Choosing moments to bound the energy of a C₁₂H₁₂ hydrocarbon with one square in the Pariser–Parr–Pople model

The molecule is C₁₂H₁₂, with the SMILES C=CC=CC=CC=CC1=CC=C1. Its 12 carbons, numbered in that order, have one π orbital each, and the 12 bonds are 1–2–…–12 and 9–12. The Hamiltonian is H = −Σ tᵢⱼhᵢⱼ + U Σ nᵢ↑nᵢ↓ + Σ Vᵢⱼ(nᵢ − 1)(nⱼ − 1), where hᵢⱼ = Σσ (c†ᵢσ cⱼσ + h.c.) hops along a bond. The hopping tᵢⱼ is 2.6 eV on 1–2, 3–4, 5–6 and 7–8, 2.2 eV on 2–3, 4–5, 6–7 and 8–9, and 2.4 eV on the other bonds, with U = 11.26 eV. The geometry is idealized as flat, with bonds of 1.4 Å, regular rings, radial bonds from the rings and 120° angles in the chains; 1–2–3–4, 2–3–4–5, 3–4–5–6, 4–5–6–7, 5–6–7–8, 6–7–8–9 and 7–8–9–12 are trans. The last sum has each pair of atoms once. At r Å apart, Vᵢⱼ is Ohno's form U/√(1 + (Ur/14.4)²) rounded to 0.01 eV, which at the shortest distances gives 7.59 eV at 1.40 Å, 6.11 eV at 1.98 Å and 5.25 eV at 2.425 Å.

E₀ is the lowest energy of this finite lattice model with 12 π electrons. Which of 10 families of constraints raise a lower bound on it most cheaply?

Bounds are rounded outwards (lower ones down, upper ones up). Unless stated otherwise, gaps and percentages come from the printed numbers.

The Hückel levels are ±5.222, ±4.475, ±3.682, ±2.594, ±1.365 and 0 (twice) eV, so 12 free electrons leave an open shell, with two in the two orbitals at 0 eV, at a total of −34.68 eV. With the interaction, the best determinant found, which breaks spin symmetry with |n↑ − n↓| up to 0.65, gives E₀ ≤ −23.3918 eV, and a Lanczos vector of spin 0 over 853,776 determinants gives E₀ ≤ −24.9249 eV. Their difference, 1.5331 eV, serves as the correlation energy.

A ground state makes the matrix ⟨A†B⟩ positive semidefinite for A, B in any list of operators, and has ⟨A†(Σnᵢ − 12)⟩ = 0, so the least ⟨H⟩ under these conditions is a lower bound. The first list has 1, cᵢσ, nᵢ, nᵢ↑nᵢ↓, cᵢ↑cᵢ↓, the spins Sᵢ and their adjoints. Averaging over spin rotations and particle–hole conjugation leaves 312 unknown moments, and the bound is −34.6756 eV, which up to rounding is no better than dropping the interaction. No state has the optimal moments found. They make atom 2 empty, single and double with probabilities p₀ = 0.000, p₁ = 1.000 and p₂ = 0.000, for which Cauchy–Schwarz limits √(⟨h₁₂⟩² + ⟨h₂₃⟩²) to √(8p₁)(√p₀ + √p₂) = 0.00, yet they have √(1.782² + 0.873²) = 1.98.

At atom 9 the equations of motion are
  [c₉↑, H] = −2.2c₈↑ − 2.4c₁₀↑ − 2.4c₁₂↑ + 11.26n₉↓c₉↑ + φc₉↑,
  [n₉↓c₉↑, H] = 11.26n₉↓c₉↑ + φn₉↓c₉↑ − 2.2(n₉↓c₈↑ − S⁻₉c₈↓ + c†₈↓c₉↑c₉↓) − 2.4(n₉↓c₁₀↑ − S⁻₉c₁₀↓ + c†₁₀↓c₉↑c₉↓) − 2.4(n₉↓c₁₂↑ − S⁻₉c₁₂↓ + c†₁₂↓c₉↑c₉↓),
where φ = 7.59(n₈ − 1) + 7.59(n₁₀ − 1) + 7.59(n₁₂ − 1) + 6.11(n₁₁ − 1) + … is the potential of the other atoms.
They suggest some of these 10 candidates, each taken together with adjoints, spin-rotated images and i ↔ j:
- Hubbard operators: nᵢ↓cᵢ↑ on the 12 atoms
- bond hops: c†ᵢσ cⱼσ′ on the 12 bonds
- spin-dressed electrons: Sᶻᵢcⱼ↑ + S⁻ᵢcⱼ↓ on the 12 bonds
- pair-dressed holes: c†ⱼ↓cᵢ↑cᵢ↓ on the 12 bonds
- spin-3/2 operators: S⁺ᵢcⱼ↓ on the 12 bonds
- assisted hops: Σσ (nᵢ,−σ − ½)c†ᵢσ cⱼσ on the 12 bonds
- distant pair dressings: c†ₖ↓cᵢ↑cᵢ↓ on the 11 pairs i, k two bonds apart
- distant hops: c†ᵢσ cₖσ′ on the 11 pairs i, k two bonds apart
- two-site density matrices: ρ ⪰ 0 on the 12 bonds
- three-site density matrices: ρ ⪰ 0 on the 13 connected triples

Each round tries every candidate left. The table gives the share of the remaining gap that it closes, and in brackets the moments that it adds. Of those that close at least 2% and a third of the round's largest share, the best per added moment is kept. A row ends when its family is kept. We stop after six rounds. Figures for sets whose bounds aren't printed use unrounded values.

candidate | round 1 | round 2 | round 3 | round 4 | round 5 | round 6
Hubbard operators | 55% (96)
bond hops | 76% (369) | 57% (369)
spin-dressed electrons | 0% (251) | 13% (359) | 27% (346) | 18% (327)
pair-dressed holes | 31% (226) | 1% (346) | 10% (320) | 6% (320) | 9% (558) | 14% (506)
spin-3/2 operators | 0% (157) | 0% (145) | 0.1% (132) | 0% (132) | 0.1% (106) | 0% (106)
assisted hops | 28% (754) | 1% (742) | 18% (716) | 10% (1173) | 5% (1147) | 7% (1017)
distant pair dressings | 0% (230) | 15% (340) | 14% (340) | 3% (318) | 9% (537) | 21% (485)
distant hops | 0% (445) | 0.3% (423) | 67% (373)
two-site density matrices | 22% (12) | 5% (0) | 1% (0) | 2% (0) | 1% (0) | 0% (0)
three-site density matrices | 55% (476) | 39% (442) | 52% (377) | 12% (377) | 13% (325)

round | added | moments | largest block | seconds for the kept set | E₀ ≥ | gap/correlation energy
1 | Hubbard operators | 408 | 24 | 0.1 | −29.2849 | 284%
2 | bond hops | 777 | 25 | 0.8 | −26.7954 | 122%
3 | distant hops | 1150 | 36 | 1.8 | −25.5411 | 40%
4 | spin-dressed electrons | 1477 | 48 | 3.2 | −25.4309 | 33%
5 | three-site density matrices | 1802 | 48 | 6.1 | −25.3673 | 29%
6 | distant pair dressings | 2287 | 70 | 10 | −25.2725 | 23%

The distant hops work together with the bond hops: they raise the bound by 0.012 eV in round 2, but by 1.2543 eV in round 3. Once the distant hops are in, the gain from three-site density matrices falls from 0.971 eV to 0.071 eV. Leaving one family out of the final set multiplies its gap by 1.09 (Hubbard operators), 5.6 (bond hops), 1.47 (distant hops), 1.44 (spin-dressed electrons), 1.32 (three-site density matrices) and 1.27 (distant pair dressings).

Here are some uncertified moments of the optima found, beside the trial state's. Some spin correlations are left out.

moment | round 1 | round 2 | round 6 | trial state
⟨n₁↑n₁↓⟩ | 0.132 | 0.154 | 0.160 | 0.163
⟨n₂↑n₂↓⟩ | 0.195 | 0.180 | 0.179 | 0.182
⟨n₃↑n₃↓⟩ | 0.177 | 0.171 | 0.171 | 0.178
⟨n₄↑n₄↓⟩ | 0.185 | 0.178 | 0.174 | 0.181
⟨n₅↑n₅↓⟩ | 0.178 | 0.172 | 0.170 | 0.179
⟨h₁₂⟩ | 1.627 | 1.692 | 1.727 | 1.763
⟨h₂₃⟩ | 0.974 | 0.816 | 0.728 | 0.674
⟨h₃₄⟩ | 1.454 | 1.540 | 1.583 | 1.641
⟨h₄₅⟩ | 1.046 | 0.929 | 0.807 | 0.728
⟨h₅₆⟩ | 1.410 | 1.473 | 1.528 | 1.600
⟨S₁·S₂⟩ | – | – | −0.431 | −0.442
⟨S₂·S₃⟩ | – | – | −0.103 | −0.076
⟨S₃·S₄⟩ | – | – | −0.379 | −0.387
⟨S₄·S₅⟩ | – | – | −0.129 | −0.090

The mean occupations per one-electron orbital, each rounded on its own, are:

level | round 1 | round 2 | round 6 | trial state
−5.222 | 1.996 | 1.992 | 1.960 | 1.960
−4.475 | 1.991 | 1.986 | 1.963 | 1.966
−3.682 | 1.986 | 1.978 | 1.950 | 1.948
−2.594 | 1.968 | 1.956 | 1.921 | 1.909
−1.365 | 1.869 | 1.843 | 1.836 | 1.809
0.000 | 1.000 | 1.000 | 1.000 | 1.000
1.365 | 0.131 | 0.157 | 0.164 | 0.191
2.594 | 0.032 | 0.045 | 0.078 | 0.091
3.682 | 0.014 | 0.022 | 0.050 | 0.051
4.475 | 0.009 | 0.014 | 0.037 | 0.034
5.222 | 0.004 | 0.008 | 0.040 | 0.040

With the multipliers checked in interval arithmetic, the families kept give −25.2725 ≤ E₀ ≤ −24.9249 eV.